A sum of squares for a multi-spin Ising model in a transverse field on an infinite decorated chain of three sites per cell

Each site has a spin ½ with Pauli matrices X, Y, Z, and a string is a product of these. H is the sum of h over all shifts of the site numbers by multiples of 3. Enclose the ground-state energy per cell, e₀, for
  (a) h = Z₁Z₂Z₃ + Z₂Z₃Z₄ + Z₃Z₄Z₆ − X₁ − X₂ − X₃
  (b) h = 2Z₁Z₂Z₃ + Z₂Z₃Z₄ + 2Z₃Z₄Z₆ − X₁ − 2X₂ − X₃

Bounds are rounded outwards (lower ones down, upper ones up). Unless stated otherwise, percentages come from the rounded numbers as printed.

(a) Giving each term its own lowest eigenvalue, e₀ ≥ −6. The aim is to write the energy as a constant plus squares A†A, whose means cannot be negative. H is unchanged by shifts. Average the ground state over them, and write ≃ between operators that then have equal means. In A†A, two strings with real coefficients leave a cross term only if they commute, and a relative factor i reverses that. Take
  A₁ = 2 + 3X₁ − 6X₃ + iY₂Z₃Z₄ + 5iY₃Z₄Z₆
    A₁†A₁ = 75 + 12X₁ − 24X₃ − 36X₁X₃ − 12Y₂Y₃Z₄ + 60Z₃Z₄Z₆
  A₂ = 10 + 3Z₃Z₄Z₆ + 4Z₄Z₅Z₆ − 6X₄ − 3X₆ + iY₂Z₃Z₄ − Z₄Z₇
    A₂†A₂ = 172 + 60Z₃Z₄Z₆ + 80Z₄Z₅Z₆ − 120X₄ − 60X₆ − 20Z₄Z₇ + 24Z₃Z₅ − 6Z₃Z₆Z₇ − 8Z₅Z₆Z₇ + 36X₄X₆ − 12Y₂Z₃Y₄ + 6Z₄X₆Z₇ ≃ 172 + 60Z₃Z₄Z₆ + 80Z₁Z₂Z₃ − 120X₁ − 60X₃ − 20Z₁Z₄ + 24Z₃Z₅ − 6Z₃Z₆Z₇ − 8Z₂Z₃Z₄ + 36X₁X₃ − 12Y₂Z₃Y₄ + 6Z₁X₃Z₄
  A₃ = 3 − 2X₃ − 2Z₃Z₅
    A₃² = 17 − 12X₃ − 12Z₃Z₅
  A₄ = 10 + 2Z₁Z₂Z₃ + 6Z₂Z₃Z₄ − 6X₂ − iZ₂Y₃Z₄ − iZ₂Z₃Y₄
    A₄†A₄ = 178 + 40Z₁Z₂Z₃ + 120Z₂Z₃Z₄ − 120X₂ + 24Z₁Z₄ − 4Z₁X₃Z₄ − 12X₃ − 12X₄ + 12Y₂Y₃Z₄ + 12Y₂Z₃Y₄ + 2X₃X₄ ≃ 178 + 40Z₁Z₂Z₃ + 120Z₂Z₃Z₄ − 120X₂ + 24Z₁Z₄ − 4Z₁X₃Z₄ − 12X₃ − 12X₁ + 12Y₂Y₃Z₄ + 12Y₂Z₃Y₄ + 2X₃X₄
Let W = A₁†A₁ + A₂†A₂ + 2A₃² + A₄†A₄, and compare it with the energy term by term:
operator | coefficient in W | in 120h
Z₁Z₂Z₃ | 80 + 40 = 120 | 120
Z₂Z₃Z₄ | −8 + 120 = 112 | 120
Z₃Z₄Z₆ | 60 + 60 = 120 | 120
X₁ | 12 − 120 − 12 = −120 | −120
X₂ | −120 | −120
X₃ | −24 − 60 + 2·(−12) − 12 = −120 | −120
X₁X₃ | −36 + 36 = 0 | 0
Y₂Y₃Z₄ | −12 + 12 = 0 | 0
Z₁Z₄ | −20 + 24 = 4 | 0
Z₃Z₅ | 24 + 2·(−12) = 0 | 0
Z₃Z₆Z₇ | −6 | 0
Y₂Z₃Y₄ | −12 + 12 = 0 | 0
Z₁X₃Z₄ | 6 − 4 = 2 | 0
X₃X₄ | 2 | 0
1 | 75 + 172 + 2·17 + 178 = 459 | 0
So 120h ≃ W − 459 + 8Z₂Z₃Z₄ − 4Z₁Z₄ + 6Z₃Z₆Z₇ − 2Z₁X₃Z₄ − 2X₃X₄. As ⟨W⟩ ≥ 0 and no string's mean exceeds 1 in size, e₀ ≥ (−459 − 8 − 4 − 6 − 2 − 2)/120 = −481/120 ≥ −4.0084.

For an upper bound, take these blocks side by side (unnormalized, with Z = 1 on ↑), repeated every three sites:
  |↑⟩ + 5|↓⟩ on site 1, with ⟨X₁⟩ = 5/13, ⟨Z₁⟩ = −12/13
  7|↑↑⟩ + |↑↓⟩ + 2|↓↑⟩ + |↓↓⟩ on sites 2 and 3, with ⟨X₂⟩ = 6/11, ⟨X₃⟩ = 18/55, ⟨Z₃⟩ = 51/55, ⟨Z₂Z₃⟩ = 9/11
A term's mean is the product of its parts' means in the blocks. This gives ⟨h⟩ = (−12/13)·(9/11) + (9/11)·(−12/13) + (51/55)·(−12/13)·(51/55) − 5/13 − 6/11 − 18/55 ≤ −3.5615.

Hence −4.0084 ≤ e₀ ≤ −3.5615, a gap of 13% of the trial energy's depth below the spectrum's mean (at 0). A ring of 12 sites gives −3.646 (uncertified). Of the unrounded lower bound's slack in that ring, in shares rounded to add up, the squares in turn hold 25%, 22%, 18%, 12%, and the leftover terms 23%.

(b) Term by term, e₀ ≥ −9. Average as before. Take
  A₁ = 1 − 3X₆ + X₇ + 2iZ₃Z₄Y₆
    A₁†A₁ = 15 − 6X₆ + 2X₇ − 6X₆X₇ + 12Z₃Z₄Z₆ ≃ 15 − 6X₃ + 2X₁ − 6X₃X₄ + 12Z₃Z₄Z₆
  A₂ = 3 − 3X₂ − 2Z₂Z₆
    A₂² = 22 − 18X₂ − 12Z₂Z₆
  A₃ = 6 + 4Z₁Z₂Z₃ + Z₂Z₃Z₄ − 3X₂ − iY₁Z₂Z₃
    A₃†A₃ = 63 + 48Z₁Z₂Z₃ + 12Z₂Z₃Z₄ − 36X₂ + 8Z₁Z₄ − 8X₁ + 6Y₁Y₂Z₃
  A₄ = 9 + 2Z₂Z₃Z₄ + 6Z₃Z₄Z₆ − 3X₃ − 3X₄ + 3iZ₄Y₅Z₆ − 3iY₅Z₆Z₇
    A₄†A₄ = 157 + 36Z₂Z₃Z₄ + 108Z₃Z₄Z₆ − 54X₃ − 54X₄ + 24Z₂Z₆ + 18X₃X₄ − 18Y₄Y₅Z₆ − 18Z₄Z₇ ≃ 157 + 36Z₂Z₃Z₄ + 108Z₃Z₄Z₆ − 54X₃ − 54X₁ + 24Z₂Z₆ + 18X₃X₄ − 18Y₁Y₂Z₃ − 18Z₁Z₄
Let W = 3A₁†A₁ + 2A₂² + 3A₃†A₃ + A₄†A₄:
operator | in W | in 72h
Z₁Z₂Z₃ | 3·48 = 144 | 144
Z₂Z₃Z₄ | 3·12 + 36 = 72 | 72
Z₃Z₄Z₆ | 3·12 + 108 = 144 | 144
X₁ | 3·2 + 3·(−8) − 54 = −72 | −72
X₂ | 2·(−18) + 3·(−36) = −144 | −144
X₃ | 3·(−6) − 54 = −72 | −72
X₃X₄ | 3·(−6) + 18 = 0 | 0
Z₂Z₆ | 2·(−12) + 24 = 0 | 0
Z₁Z₄ | 3·8 − 18 = 6 | 0
Y₁Y₂Z₃ | 3·6 − 18 = 0 | 0
1 | 3·15 + 2·22 + 3·63 + 157 = 435 | 0
So 72h ≃ W − 435 − 6Z₁Z₄. Thus e₀ ≥ (−435 − 6)/72 = −49/8 = −6.125.

For an upper bound, take these blocks side by side, repeated every three sites:
  |↑⟩ + 7|↓⟩ on site 1, with ⟨X₁⟩ = 7/25, ⟨Z₁⟩ = −24/25
  3|↑⟩ + |↓⟩ on site 2, with ⟨X₂⟩ = 3/5, ⟨Z₂⟩ = 4/5
  7|↑⟩ + |↓⟩ on site 3, with ⟨X₃⟩ = 7/25, ⟨Z₃⟩ = 24/25
This gives ⟨h⟩ = 2·(−24/25)·(4/5)·(24/25) + (4/5)·(24/25)·(−24/25) + 2·(24/25)·(−24/25)·(24/25) − 7/25 − 2·(3/5) − 7/25 ≤ −5.7413.

Hence −6.125 ≤ e₀ ≤ −5.7413, a gap of 6.7% of the trial energy's depth below the spectrum's mean (at 0). A ring of 12 sites gives −5.822. The squares hold 36%, 19%, 10%, 33%, and the leftover terms 2%.